Quantum free energy of scalar vibrations on the diamond lattice with second neighbours at T = 1/4

The infinite diamond lattice with second neighbours has sites A and B in each cell (r₁,r₂,r₃). The bonds are A–A(1,0,0), A–A(0,1,0), A–A(0,0,1), A–A(1,−1,0), A–A(1,0,−1), A–A(0,1,−1), A–B, A–B(−1,0,0), A–B(0,−1,0), A–B(0,0,−1), B–B(1,0,0), B–B(0,1,0), B–B(0,0,1), B–B(1,−1,0), B–B(1,0,−1), B–B(0,1,−1) and their translates, where a bare letter means cell 0. Each site has one displacement u, with mass 1. Bonds have energy ½κ(u − u′)², with κ = 1 on every bond. With ħ and Boltzmann's constant 1, bound W, the excess of the quantum over the classical free energy per mode.

Bounds are rounded outwards (lower ones down, upper ones up), and the gaps between them come from the printed numbers.

W is the mean of g = T ln(sinh y/y), y = 2√x, over the eigenvalues x = ω² of D, the matrix of force constants. As a sum of T ln(1 + x/ν²) over Matsubara frequencies ν, g(x) has derivatives of alternating sign. The largest absolute row sum of D is 32, so x ≤ 32.

Summing the squares in a row of Dᵏ gives the diagonal of D²ᵏ.
D²: 16² + 16×1² = 272; D⁴: 272² + 12×27² + 4×26² + 18×4² + 36×2² + 12×1² = 85880; D⁶: 4780² + 12×597² + 4×559² + 6×156² + 12×148² + 24×72² + 12×68² + 12×33² + 16×18² + 48×9² + 20×6² + 60×3² + 12×1² = 28987412.

For k = 0, 1, …, the moments mₖ = ⟨xᵏ⟩ begin 1, 16, 272, 4780, 85880, 1568056, 28987412, 541164220. The means of (32 − x)xᵏ begin 16, 240, 3924, 67080, 1180104, 21190380.

A Gauss, Radau or Lobatto rule replaces the spectrum by a few weighted nodes with the same moments up to order K, fixing none, one or both ends of x's range as nodes. The others are the roots of a polynomial that is orthogonal under the weight which vanishes at those ends. The rule integrates a Hermite interpolant of g, whose remainder has one sign, so rules with a node at 0 give lower bounds and the others upper bounds.
K = 1: Lobatto gives (1/2) g(0) + (1/2) g(32), so W ≥ 1.024.
   Gauss gives g(16), so W ≤ 1.307.
K = 2: Radau gives (1/17) g(0) + (16/17) g(17), so W ≥ 1.280.
   Radau gives (16/17) g(15) + (1/17) g(32) ≈ 1.178 + 0.121, so W ≤ 1.299.
K = 3: Lobatto gives (9/218) g(0) + 0.9379 g(327/20) + (13/626) g(32) ≈ 0 + 1.2436 + 0.0425, so W ≥ 1.2861.
   Gauss, from the roots of 4x² − 107x + 624, gives 0.22567 g((107 − √1465)/8) + 0.77433 g((107 + √1465)/8) ≈ 0.19184 + 1.10088, so W ≤ 1.2928.
K = 4: Radau, from the roots of 52x² − 1540x + 10645, gives 0.01400 g(0) + 0.3096 g(10.99) + 0.67642 g(18.623) ≈ 0 + 0.3131 + 0.9778, so W ≥ 1.2909.
   Radau, from the roots of 108x² − 2740x + 14613, gives 0.17807 g(7.6247) + 0.8179574 g(17.74566) + 0.0039707 g(32) ≈ 0.13892 + 1.14529 + 0.00813, so W ≤ 1.2924.
K = 5: Lobatto, from the roots of 4871x² − 138910x + 909734, gives 0.01138 g(0) + 0.2623967 g(10.19067) + 0.7250319 g(18.32708) + 0.0011963 g(32) ≈ 0 + 0.251739 + 1.037075 + 0.002451, so W ≥ 1.29126.
   Gauss, from the roots of 149x³ − 5482x² + 59106x − 166812, gives 0.0595585 g(4.4095) + 0.3814200 g(13.31699) + 0.5590215 g(19.06548) ≈ 0.030842 + 0.440318 + 0.820724, so W ≤ 1.29189.
K = 6: Radau, from the roots of 13901x³ − 560982x² + 6981374x − 25703603, gives 0.005522 g(0) + 0.094421 g(6.6482) + 0.408300 g(14.4211) + 0.491757 g(19.2862) ≈ 0 + 0.066645 + 0.497553 + 0.727459, so W ≥ 1.29165.
   Radau, from the roots of 82787x³ − 2943010x² + 30230098x − 78762765, gives 0.04991 g(3.966) + 0.3458473 g(12.71365) + 0.6039989 g(18.86983) + 0.0002415 g(32) ≈ 0.023800 + 0.386796 + 0.880752 + 0.000495, so W ≤ 1.29185.

Gaps are relative to the last row's midpoint, W ≈ 1.29, and some odd K are skipped.
K | W ≥ | W ≤ | gap/W
6 | 1.29165 | 1.29185 | 0.016%
7 | 1.291690 | 1.291781 | 0.0071%
8 | 1.291742 | 1.291774 | 0.0025%
10 | 1.2917559 | 1.2917619 | 0.00047%
12 | 1.2917583 | 1.2917596 | 0.00010%
These rules and 16 exact moments took 0.1 s. The Wigner–Kirkwood series begins 8/3 − 272/45 + 15296/567 − 137408/945 ≈ −121.8, with growing terms. At K = 8, knowing only x ≤ 64 gives W ≤ 1.291778, and having no ceiling W ≤ 1.291781, which multiply the gap by 1.1 and 1.2.

Doubling the mass of every A changes the moments to 1, 12, 339/2, 5319/2, 356463/8, …, and K = 12 then gives 1.0454833 ≤ W′ ≤ 1.0454854. The reduced isotopic partition-function ratio r per A has ln r = 2(W − W′)/T, so 1.970183 ≤ ln r ≤ 1.970211, where Bigeleisen and Mayer's first-order formula gives 5.33.